Building the Kantorovich potential of three electrons on 8 sites of a face-centred cubic lattice

A finite lattice model has three electrons, at most one per site. With coordinates in units of 1/√2, the sites are A (1,1,0), B (1,0,1), C (2,1,1), D (1,2,1), E (0,3,1), F (2,0,2), G (1,1,2), H (0,2,2). The Coulomb pair energy 60/r is rounded to w = 60, 42, 35, 30, 27, 23 at squared distances r² = 1, 2, 3, 4, 5, 7. The mean occupations are ρ = A 0.25, B 0.5, C 0.5, D 0.4, E 0.25, F 0.15, G 0.5, H 0.45. A plan is a mixture of configurations (lists of occupied sites) with these means, and V is the least mean repulsion of any plan. No quantum state with these occupations has less.

The pair energies are
   B  C  D  E  F  G  H
A 60 60 60 35 35 42 35
B    60 42 27 60 60 35
C       60 30 60 60 35
D          60 35 60 60
E             23 35 60
F                60 30
G                   60

Given any potential u on the sites, call a configuration's repulsion minus its sum of u its net energy. If c is the lowest of the 56 net energies, averaging gives V ≥ c + Σ u_i ρ_i. Start from the Fermi–Amaldi potential, 2/3 of Σ_{j≠i} w_ij ρ_j, rounded: u = A 90, B 82, C 88, D 96, E 73, F 88, G 93, H 78. The lowest is AEF, with c = 93 − 90 − 73 − 88 = −158, so V ≥ −158 + 258.95 = 100.95.

If every lowest configuration has at most k electrons in a set S, but ρ(S) > k, raising u on S by δ gains δ(ρ(S) − k), until a fuller configuration ties. Each step scans many sets for an S with a large gain. It lists the configurations that are lowest, then one that ties with them soonest and its present net energy.
1. S = BCDG has ρ = 1.9 but gets none from AEF. ADF has 1 there, at 130 − 90 − 96 − 88 = −144, so δ = 14. Now u = (90, 96, 102, 110, 73, 88, 107, 78), c = −158, V ≥ 127.55.
2. S = ABCDGH has ρ = 2.6 but gets at most 2 from ADF, AEF, AEG. BDG has 3 there, at 162 − 96 − 110 − 107 = −151, so δ = 7. Now u = (97, 103, 109, 117, 73, 88, 114, 85), c = −172, V ≥ 131.75.
3. S = CDH has ρ = 1.35 but gets at most 1 from ADF, AEG, BDG. BDH has 2 there, at 137 − 103 − 117 − 85 = −168, so δ = 4. Now u = (97, 103, 113, 121, 73, 88, 114, 89), c = −176, V ≥ 133.15.
4. S = ACGH has ρ = 1.7 but gets 1 from ADF, BDG, BDH. BCH has 2 there, at 130 − 103 − 113 − 89 = −175, so δ = 1. Now u = (98, 103, 114, 121, 73, 88, 115, 90), c = −177, V ≥ 133.85.
5. S = ACDGH has ρ = 2.1 but gets 2 from ADF, BCH, BDG, BDH, CEG. ACH has 3 there, at 130 − 98 − 114 − 90 = −172, so δ = 5. Now u = (103, 103, 119, 126, 73, 88, 120, 95), c = −187, V ≥ 134.35.
6. S = FGH has ρ = 1.1 but gets 1 from ACH, ADF, ADG, BCH, BDG, BDH, CEG. AFH has 2 there, at 100 − 103 − 88 − 95 = −186, so δ = 1. Now u = (103, 103, 119, 126, 73, 89, 121, 96), c = −188, V ≥ 134.45.

The lowest configurations can now be mixed into ρ, and such a plan attains the bound:
probability | configuration | repulsion | sum of u
0.25 | BCH | 60 + 35 + 35 = 130 | 318
0.25 | CEG | 30 + 60 + 35 = 125 | 313
0.15 | BDG | 42 + 60 + 60 = 162 | 350
0.1 | ADG | 60 + 42 + 60 = 162 | 350
0.1 | AFH | 35 + 35 + 30 = 100 | 288
0.1 | BDH | 42 + 35 + 60 = 137 | 325
0.05 | ADF | 60 + 35 + 35 = 130 | 318
Hence V = 0.25·130 + 0.25·125 + 0.15·162 + 0.1·162 + 0.1·100 + 0.1·137 + 0.05·130 = 134.45, which is 59.43 below the mean field, Σ_{i<j} w_ij ρ_i ρ_j ≈ 193.88. Relative to that 59.43, the gap was 56% initially, 12% after step 1, 2.2% after step 3 and 0.17% after step 5.

A state with this density exceeds V by its mean net energy above c. The next configurations are BCD (2 above), CDG (2 above), CDH (2 above), DFH (2 above), AEG (3 above) and AGH (5 above). So any state with this density, quantum or classical, whose repulsion is at most 134.65 has at least 90% of its probability on the eight lowest ones.